Two-electron density-matrix bounds for fluoroketene (FCHCO), (8e, 8o)

The model geometry is planar Cs, with these bond lengths in Å: C1–O 1.16; C1–C2 1.30; C2–F 1.34; C2–H 1.09. Angles: O–C1–C2 180°, F–C2–C1 126°, H–C2–C1 120°. H is the Coulomb Hamiltonian of 8 electrons in the 8 natural orbitals of a ¹A′ CASSCF/cc-pVDZ solution, with 11 inner orbitals (9 a′, 2 a″) kept full. This finite model is defined by its integrals in double precision, and its lower bounds say nothing about the continuum.

Orbitals (Cs labels; main atomic weights):
1 (a′): σ(C1–O); O 2p 61%, C1 2p 22%
2 (a′): σ(C2–H); H 1s 40%, C2 2p 38%
3 (a″): mixed π; C2 2p 59%, C1 2p 26%
4 (a′): in-plane π(C1–O); O 2p 65%, C1 2p 32%
5 (a′): in-plane π*(C1–O); C1 2p 60%, O 2p 32%
6 (a″): π*(C1–O, C1–C2); C1 2p 48%, C2 2p 36%
7 (a′): σ*(C2–H); H 1s 50%, C2 2s 19%
8 (a′): σ*(C1–O); C1 2s 31%, O 2p 19%, C1 2p 18%, non-valence 10%

The determinant Φ with occupations |22220000⟩ lies at −250.5583 hartree. E is H's lowest singlet eigenvalue, in millihartree (mEh) from there, and −E will be called the correlation energy. How closely does each positivity condition bound E, and what does it forbid?

Energy bounds are rounded outwards (lower ones down, upper ones up). The gaps and percentages that follow come from the printed numbers, and are rounded down where marked ≥.

⟨H⟩ is linear in the one- and two-electron density matrices (the moments), so its minimum under conditions that every state obeys is a lower bound, here certified in interval arithmetic. The minimizing moments are called the optimum. With annihilators a, occupations n = a†a and their total N, ⟨B†B⟩ ≥ 0 for any linear combination B of monomials aa (D), a†a† (Q) or a†a (G). For aaa (T1) or a†aa (T2), the three-electron terms cancel in ⟨B†B + BB†⟩ ≥ 0. The moments are spin-invariant, and obey the sum rules ⟨X(N − 8)⟩ = ⟨XS_z⟩ = 0 for X = 1 or a†a. So the 8 electrons form 10 singlet and 18 triplet pairs, as do the 8 holes. The 616 distinct moments fill blocks of these sizes.
operators | A′ | A″
D, Q, spin 0 | 24 | 12
D, Q, spin 1 | 16 | 12
G, spin 0 | 40 | 24
G, spin 1 | 40 | 24
T1, spin 1/2 | 94 | 74
T1, spin 3/2 | 26 | 30
T2, spin 1/2 | 288 | 224
T2, spin 3/2 | 120 | 104

H couples Φ by V = 134 mEh to a function with occupations |22020200⟩ that lies Δ = 783 above it, so those two alone reach about Δ/2 − √(V² + Δ²/4) = −22. Full CI (924 ¹A′ functions) gives a state Ψ with the leading weights |22220000⟩ 0.928, |22020200⟩ 0.023, |22202000⟩ 0.021, |12211001⟩ 0.0085, |20220020⟩ 0.0058, |21120110⟩ 0.0026 and occupations 1.982, 1.979, 1.946, 1.945, 0.056, 0.054, 0.020, 0.019. Ψ proves E ≤ −113.177 and is numerically exact, so a lower bound's gap to that is its own slack. Among cheaper upper bounds, CISD (87 functions) gives −107.3, CISDT (299 functions) gives −107.6 and CISDTQ (625 functions) gives −113.061.

In the ladder, Pauli caps each spin orbital at one electron. An eigenvalue is the least value of a condition's mean square over B with coefficients of norm 1, and the last column has those below −10⁻⁵ of the next two conditions, at each optimum.
conditions | E ≥ | gap | gap over −E | seconds | eigenvalues
D | −6915 | 6801.823 | 6010% | 0.2 | Q −3.0, G −12
D+Pauli | −4943 | 4829.823 | 4267% | 0.2 | Q −1.0, G −6.0
DQ | −674 | 560.823 | 496% | 0.2 | G −1.7, T1 −0.46
DG | −124.81 | 11.633 | 10% | 0.3 | Q −0.035, T1 −0.036
DQG | −121.01 | 7.833 | 6.9% | 0.3 | T1 −0.0056, T2 −0.0098
DQG+T1 | −115.087 | 1.910 | 1.7% | 0.8 | T2 −0.0029
DQG+T2 | −113.392 | 0.215 | 0.19% | 6.9 | T1 −0.00002
DQG+T1+T2 | −113.386 | 0.209 | 0.18% | 5.8 | –

D alone lets orbital 2 [σ(C2–H)] hold 3.89 electrons, and Pauli closes 29% of the D gap.

The D+Pauli optimum violates Q, for example on orbitals 1 [σ(C1–O)] and 4 [in-plane π(C1–O)]. For B = a†₁↑a†₄↓, B†B = (1−n₁↑)(1−n₄↓) = 1 − n₁↑ − n₄↓ + n₁↑n₄↓ has the mean 0.004 in Ψ, but −0.689 in that optimum. In all, Q closes 88% of the D+Pauli gap. Imposing this inequality alone gives E ≥ −4599, or 8.1% of the gain from Q. All of Q on these 2 orbitals gives E ≥ −4278, or 16% of that gain.

The DQ optimum violates G, for example on orbitals 1 [σ(C1–O)], 2 [σ(C2–H)], 7 [σ*(C2–H)] and 8 [σ*(C1–O)]. Take B₁ = a†₈↑a₇↓ and B₂ = a†₁↑a₂↓.
rounded mean of | Ψ | DQ
B₁†B₁ = n₇↓(1−n₈↑) = n₇↓ − n₇↓n₈↑ | 0.009 | 0.276
B₂†B₂ = (1−n₁↑)n₂↓ = n₂↓ − n₁↑n₂↓ | 0.009 | −0.004
B₁†B₂ = a†₇↓a₈↑a†₁↑a₂↓ = a†₁↑a†₇↓a₈↑a₂↓ | 0.000 | −0.356
The last column's −0.004 for B₂ is already impossible, and the cross term makes it worse. For B = B₁ + B₂, ⟨B†B⟩ = 0.276 − 0.004 − 2×0.356 = −0.440, against 0.018 in Ψ. In all, G closes 99% of the DQ gap. Imposing this 2×2 block alone gives E ≥ −671, or 0.5% of the gain from G. All of G on these 4 orbitals gives E ≥ −608, or 12% of that gain.

The DG optimum violates Q, for example on orbitals 1 [σ(C1–O)], 3 [mixed π] and 6 [π*(C1–O, C1–C2)]. Take B₁ = a†₆↑a†₆↓, B₂ = a†₃↑a†₃↓ and B₃ = a†₁↑a†₁↓.
rounded mean of | Ψ | DG
B₁†B₁ = (1−n₆↑)(1−n₆↓) = 1 − n₆↑ − n₆↓ + n₆↑n₆↓ | 0.971 | 0.968
B₂†B₂ = (1−n₃↑)(1−n₃↓) = 1 − n₃↑ − n₃↓ + n₃↑n₃↓ | 0.025 | 0.022
B₃†B₃ = (1−n₁↑)(1−n₁↓) = 1 − n₁↑ − n₁↓ + n₁↑n₁↓ | 0.004 | 0.005
B₁†B₂ = a₆↓a₆↑a†₃↑a†₃↓ = a†₃↑a†₃↓a₆↓a₆↑ | −0.154 | −0.154
B₁†B₃ = a₆↓a₆↑a†₁↑a†₁↓ = a†₁↑a†₁↓a₆↓a₆↑ | −0.006 | −0.045
B₂†B₃ = a₃↓a₃↑a†₁↑a†₁↓ = a†₁↑a†₁↓a₃↓a₃↑ | 0.001 | −0.006
For B = B₁ + 4B₂ + 3B₃, the last column gives ⟨B†B⟩ = 0.968 + 16×0.022 + 9×0.005 − 8×0.154 − 6×0.045 − 24×0.006 = −0.281, against 0.163 in Ψ. In all, Q closes 33% of the DG gap. Imposing this 3×3 block alone gives E ≥ −124.58, or 6.1% of the gain from Q. All of Q on these 3 orbitals gives E ≥ −124.57, or 6.3% of that gain.

The DQG optimum violates T1, for example on orbitals 2 [σ(C2–H)], 4 [in-plane π(C1–O)] and 5 [in-plane π*(C1–O)]. Take B₁ = a₄↓a₄↑a₂↑ and B₂ = a₅↓a₅↑a₂↑ (braces are anticommutators).
rounded mean of | Ψ | DQG
{B₁†, B₁} = n₂↑n₄↑n₄↓ + (1−n₂↑)(1−n₄↑)(1−n₄↓) = 1 − n₂↑ − n₄↑ − n₄↓ + n₂↑n₄↑ + n₂↑n₄↓ + n₄↑n₄↓ | 0.9574 | 0.9656
{B₂†, B₂} = n₂↑n₅↑n₅↓ + (1−n₂↑)(1−n₅↑)(1−n₅↓) | 0.0309 | 0.0208
{B₁†, B₂} = [n₂↑ + (1−n₂↑)]a†₄↑a†₄↓a₅↓a₅↑ = a†₄↑a†₄↓a₅↓a₅↑ | −0.1445 | −0.1468
In the last column the cross term's size exceeds the Cauchy–Schwarz limit √(0.9656×0.0208) = 0.1417. For B = B₁ + 6B₂, ⟨B†B + BB†⟩ = 0.9656 + 36×0.0208 − 12×0.1468 = −0.0472, against 0.3358 in Ψ. In all, T1 closes 76% of the DQG gap. Imposing this 2×2 block alone gains next to nothing. All of T1 on these 3 orbitals gives E ≥ −120.99, or 0.3% of the gain from T1.

The DQG optimum violates T2, for example on orbitals 4 [in-plane π(C1–O)], 5 [in-plane π*(C1–O)] and 7 [σ*(C2–H)]. Take B₁ = a†₇↓a₄↓a₄↑ and B₂ = a†₇↓a₅↓a₅↑.
rounded mean of | Ψ | DQG
{B₁†, B₁} = n₄↑n₄↓(1−n₇↓) + (1−n₄↑)(1−n₄↓)n₇↓ = n₇↓ + n₄↑n₄↓ − n₄↑n₇↓ − n₄↓n₇↓ | 0.9582 | 0.9669
{B₂†, B₂} = n₅↑n₅↓(1−n₇↓) + (1−n₅↑)(1−n₅↓)n₇↓ | 0.0308 | 0.0200
{B₁†, B₂} = [(1−n₇↓) + n₇↓]a†₄↑a†₄↓a₅↓a₅↑ = a†₄↑a†₄↓a₅↓a₅↑ | −0.1445 | −0.1468
In the last column the cross term's size exceeds the Cauchy–Schwarz limit √(0.9669×0.0200) = 0.1391. For B = B₁ + 6B₂, ⟨B†B + BB†⟩ = 0.9669 + 36×0.0200 − 12×0.1468 = −0.0747, against 0.3330 in Ψ. In all, T2 closes 97% of the DQG gap. Imposing this 2×2 block alone gains next to nothing. All of T2 on these 3 orbitals gains next to nothing.

T2 closes 89% of the DQG+T1 gap. Its eigenvalue −0.0029 at that optimum belongs to B = 0.53 n₅↑a₄↑ + 0.37 n₅↓a₄↑ − 0.32 n₄↓a₄↑ + 0.25 a†₈↑a₅↑a₁↑ − 0.21 a†₄↓a₅↓a₅↑ + …

The optima's moments, here and above, are uncertified. In this selection, n with no arrow counts both spins, and S is an orbital's spin.
rounded mean of | Ψ | DQG+T1+T2 | DQG+T1 | DQG | DQ
n₁ | 1.982 | 1.981 | 1.981 | 1.979 | 1.570
n₂ | 1.979 | 1.979 | 1.979 | 1.977 | 1.115
n₃ | 1.946 | 1.946 | 1.945 | 1.940 | 1.363
n₄ | 1.945 | 1.945 | 1.943 | 1.941 | 1.561
n₅ | 0.056 | 0.056 | 0.058 | 0.060 | 0.429
n₆ | 0.054 | 0.054 | 0.055 | 0.060 | 0.636
n₇ | 0.020 | 0.020 | 0.021 | 0.023 | 0.878
n₈ | 0.019 | 0.019 | 0.019 | 0.020 | 0.447
a†₆↑a†₆↓a₃↓a₃↑ | −0.154 | −0.154 | −0.155 | −0.154 | −0.272
a†₅↑a†₅↓a₄↓a₄↑ | −0.144 | −0.144 | −0.147 | −0.147 | −0.226
a†₇↑a†₇↓a₂↓a₂↑ | −0.078 | −0.078 | −0.079 | −0.086 | 0.015
S₄·S₅ | −0.007 | −0.007 | −0.007 | −0.006 | −0.006
S₁·S₈ | −0.006 | −0.005 | −0.006 | −0.005 | −0.103

So −113.386 ≤ E ≤ −113.177. CISD provably holds at least 107.3/121.01 ≥ 88.6% of the correlation energy by DQG, and 107.3/113.386 ≥ 94.6% by DQG+T1+T2.